A waveguide of width 5 with one bulge

x | 0 | 6 | 8 | 9 | 11 | 17 | 20 | 22 | 24
ceiling | 5 | 5 | 5 | 2 | 1 | 1 | −1 | 0 | 3
floor | 0 | 1 | 0 | −2 | −3 | −5 | −4 | −3 | −2

Two hard walls run straight between these heights, and level beyond them. Bound the eigenvalues λₙ of −∇² below the continuum.

Bounds are rounded outwards (lower ones down, upper ones up).

The continuum's edge is π²/25 = 0.3947842. A cross-section of width w costs at least V = π²/w², so the lowest level of −f″ + Vf is a lower bound. Trial states f(x) times the local transverse ground state instead see W = V + (π²(a² + ab + b²)/3 + (a − b)²/4)/w², where a and b are the floor's and ceiling's slopes. So every level of −f″ + Wf is an upper bound (Born–Huang).

x | w | a, b | Ww²
0 to 6 | 5 to 4 | 1/6, 0 | 109π²/108 + 1/144 = 9.968
6 to 8 | 4 to 5 | −1/2, 0 | 13π²/12 + 1/16 = 10.75
8 to 9 | 5 to 4 | −2, −3 | 22π²/3 + 1/4 = 72.63
9 to 11 | 4 | −1/2, −1/2 | 5π²/4 = 12.34
11 to 17 | 4 to 6 | −1/3, 0 | 28π²/27 + 1/36 = 10.26
17 to 20 | 6 to 3 | 1/3, −2/3 | 10π²/9 + 1/4 = 11.22
20 to 22 | 3 | 1/2, 1/2 | 5π²/4 = 12.34
22 to 24 | 3 to 5 | 1/2, 3/2 | 25π²/12 + 1/4 = 20.81

At the energy edge − κ², the solution that decays on the left starts with f′/f = κ. By Sturm, a level lies lower exactly if f has a node or ends with f′/f < −κ. In unit steps, integrate with each step's least V at κ = 0, and with its largest W at κ = 0. The integration carries unrounded values.

to x | w there | least V | f′/f | largest W | f′/f
1 | 29/6 | 0.395 | 0 | 0.427 | 0.032
2 | 14/3 | 0.422 | 0.027 | 0.458 | 0.090
3 | 9/2 | 0.453 | 0.083 | 0.492 | 0.170
4 | 13/3 | 0.487 | 0.160 | 0.531 | 0.258
5 | 25/6 | 0.526 | 0.247 | 0.574 | 0.344
6 | 4 | 0.568 | 0.334 | 0.623 | 0.421
7 | 9/2 | 0.487 | 0.320 | 0.672 | 0.487
8 | 5 | 0.395 | 0.242 | 0.531 | 0.421
9 | 4 | 0.395 | 0.195 | 4.539 | 1.991
10 | 4 | 0.617 | 0.340 | 0.771 | 0.839
11 | 4 | 0.617 | 0.415 | 0.771 | 0.672
12 | 13/3 | 0.526 | 0.387 | 0.641 | 0.555
13 | 14/3 | 0.453 | 0.322 | 0.547 | 0.458
14 | 5 | 0.395 | 0.244 | 0.471 | 0.368
15 | 16/3 | 0.347 | 0.156 | 0.411 | 0.281
16 | 17/3 | 0.307 | 0.057 | 0.361 | 0.192
17 | 6 | 0.274 | −0.065 | 0.320 | 0.096
18 | 5 | 0.274 | −0.204 | 0.449 | 0.136
19 | 4 | 0.395 | −0.257 | 0.701 | 0.369
20 | 3 | 0.617 | −0.066 | 1.246 | 0.806
21 | 3 | 1.097 | 0.537 | 1.371 | 0.960
22 | 3 | 1.097 | 0.772 | 1.371 | 0.984
23 | 4 | 0.617 | 0.569 | 2.312 | 1.356
24 | 5 | 0.395 | 0.363 | 1.301 | 1.003

The first ends above 0 with no node, so no level is below the edge. The second fails to show binding. These and finer steps give these levels, where with V only the first is a bound:

step | levels with V | with W
1 | unbound | unbound
1/4 | unbound | unbound
1/32 | unbound | unbound

Neumann cuts at x = 0 and 24 leave level 1 at or above 0.4717, so no level lies below the edge.